A particle on an open ladder of four rungs with one lead

A particle hops with amplitude −1 along the bonds 1–2, 1–3, 2–4, 3–4, 3–5, 4–6, 5–6, 5–7, 6–8, 7–8, and along semi-infinite chains: one at site 6. The graph's sites have energies ε, and the chains' sites 0. Is the bottom of the spectrum, E₀, a bound state below the band edge −2?
  (a) ε = (2, 0, 0, 0, 2, 1, 1, 1)
  (b) ε = (0, 0, 1, −1, −1, 1, 0, −1)
  (c) ε = (0, 0, 0, 0, 0, 0, 0, 0)
  (d) ε = (3, 1, 0, 1, 2, 1, 1, 1)

Bounds are rounded outwards (lower ones down, upper ones up). Percentages come from the rounded numbers as printed.

(a) No hopping is positive, so for any positive ψ, H minus the ratios Hψ/ψ is a sum of squares. The least ratio is therefore a lower bound, even if ψ is not normalizable. Let ψ change by a factor x with each step out along a chain, where the ratio is then −x − 1/x. With x = 2/3 and ψ = (11, 19, 25, 30, 13, 21, 7, 9), Hψ on the graph is
  22 − 19 − 25 = −22, −11 − 30 = −41, −11 − 30 − 13 = −54, −19 − 25 − 21 = −65, 26 − 25 − 21 − 7 = −27, 21 − 30 − 13 − 9 − 14 = −45, 7 − 13 − 9 = −15, 9 − 21 − 7 = −19
The least ratio is −13/6 there and −13/6 outside, so E₀ ≥ −13/6 ≥ −2.1667.

For an upper bound, take x = 2/3 and ψ = (3, 6, 7, 9, 4, 6, 2, 3). A chain at site i has the amplitudes ψᵢx, ψᵢx², …, which add ψᵢ²x²/(1 − x²) to the squared norm and −2ψᵢ²x/(1 − x²) to the energy. Over the chains Σψᵢ² = 36, so ⟨H⟩ = [−2(18 + 21 + 54 + 63 + 28 + 54 + 24 + 8 + 18 + 6) + 18 + 32 + 36 + 4 + 9 − 36·(12/5)]/[240 + 36·(4/5)] = −137/64 ≤ −2.1406. As that is below −2, the particle binds.

Hence −2.1667 ≤ E₀ ≤ −2.1406, a gap of 19% of the trial state's binding energy (2.1406 − 2 = 0.1406). Numerically (uncertified) E₀ ≈ −2.1481, so the lower bound has 71% of the slack.

(b) With x = 2/5 and ψ = (11, 13, 17, 27, 29, 22, 17, 21), Hψ is
  −13 − 17 = −30, −11 − 27 = −38, 17 − 11 − 27 − 29 = −50, −27 − 13 − 17 − 22 = −79, −29 − 17 − 22 − 17 = −85, 22 − 27 − 29 − 21 − 44/5 = −319/5, −29 − 21 = −50, −21 − 22 − 17 = −60
The least ratio is −50/17 there and −29/10 outside, so E₀ ≥ −50/17 ≥ −2.9412.

For an upper bound, take x = 2/5 and ψ = (3, 4, 5, 8, 8, 6, 5, 6). Over the chains Σψᵢ² = 36, so ⟨H⟩ = [−2(12 + 15 + 32 + 40 + 40 + 48 + 48 + 40 + 36 + 30) + 25 − 64 − 64 + 36 − 36 − 36·(20/21)]/[275 + 36·(4/21)] = −5735/1973 ≤ −2.9067. As that is below −2, the particle binds.

Hence −2.9412 ≤ E₀ ≤ −2.9067, a gap of 3.8% of the trial state's binding energy (2.9067 − 2 = 0.9067). Numerically E₀ ≈ −2.9102, so the lower bound has 90% of the slack.

(c) With x = 4/9 and ψ = (14, 14, 22, 23, 23, 27, 14, 15), Hψ is
  −14 − 22 = −36, −14 − 23 = −37, −14 − 23 − 23 = −60, −14 − 22 − 27 = −63, −22 − 27 − 14 = −63, −23 − 23 − 15 − 12 = −73, −23 − 15 = −38, −27 − 14 = −41
The least ratio is −63/23 there and −97/36 outside, so E₀ ≥ −63/23 ≥ −2.7392.

For an upper bound, take x = 3/7 and ψ = (3, 3, 5, 5, 5, 6, 3, 3). Over the chains Σψᵢ² = 36, so ⟨H⟩ = [−2(9 + 15 + 15 + 25 + 25 + 30 + 30 + 15 + 18 + 9) − 36·(21/20)]/[147 + 36·(9/40)] = −4198/1551 ≤ −2.7066. As that is below −2, the particle binds.

Hence −2.7392 ≤ E₀ ≤ −2.7066, a gap of 4.6% of the trial state's binding energy (2.7066 − 2 = 0.7066). Numerically E₀ ≈ −2.7102, so the lower bound has 89% of the slack.

(d) With x = 1 and ψ = (2, 2, 5, 4, 3, 5, 2, 3), Hψ is
  6 − 2 − 5 = −1, 2 − 2 − 4 = −4, −2 − 4 − 3 = −9, 4 − 2 − 5 − 5 = −8, 6 − 5 − 5 − 2 = −6, 5 − 4 − 3 − 3 − 5 = −10, 2 − 3 − 3 = −4, 3 − 5 − 2 = −4
The least ratio is −2 there and −2 outside, so E₀ ≥ −2. So nothing binds below the band. Long waves on a chain approach −2, so E₀ = −2.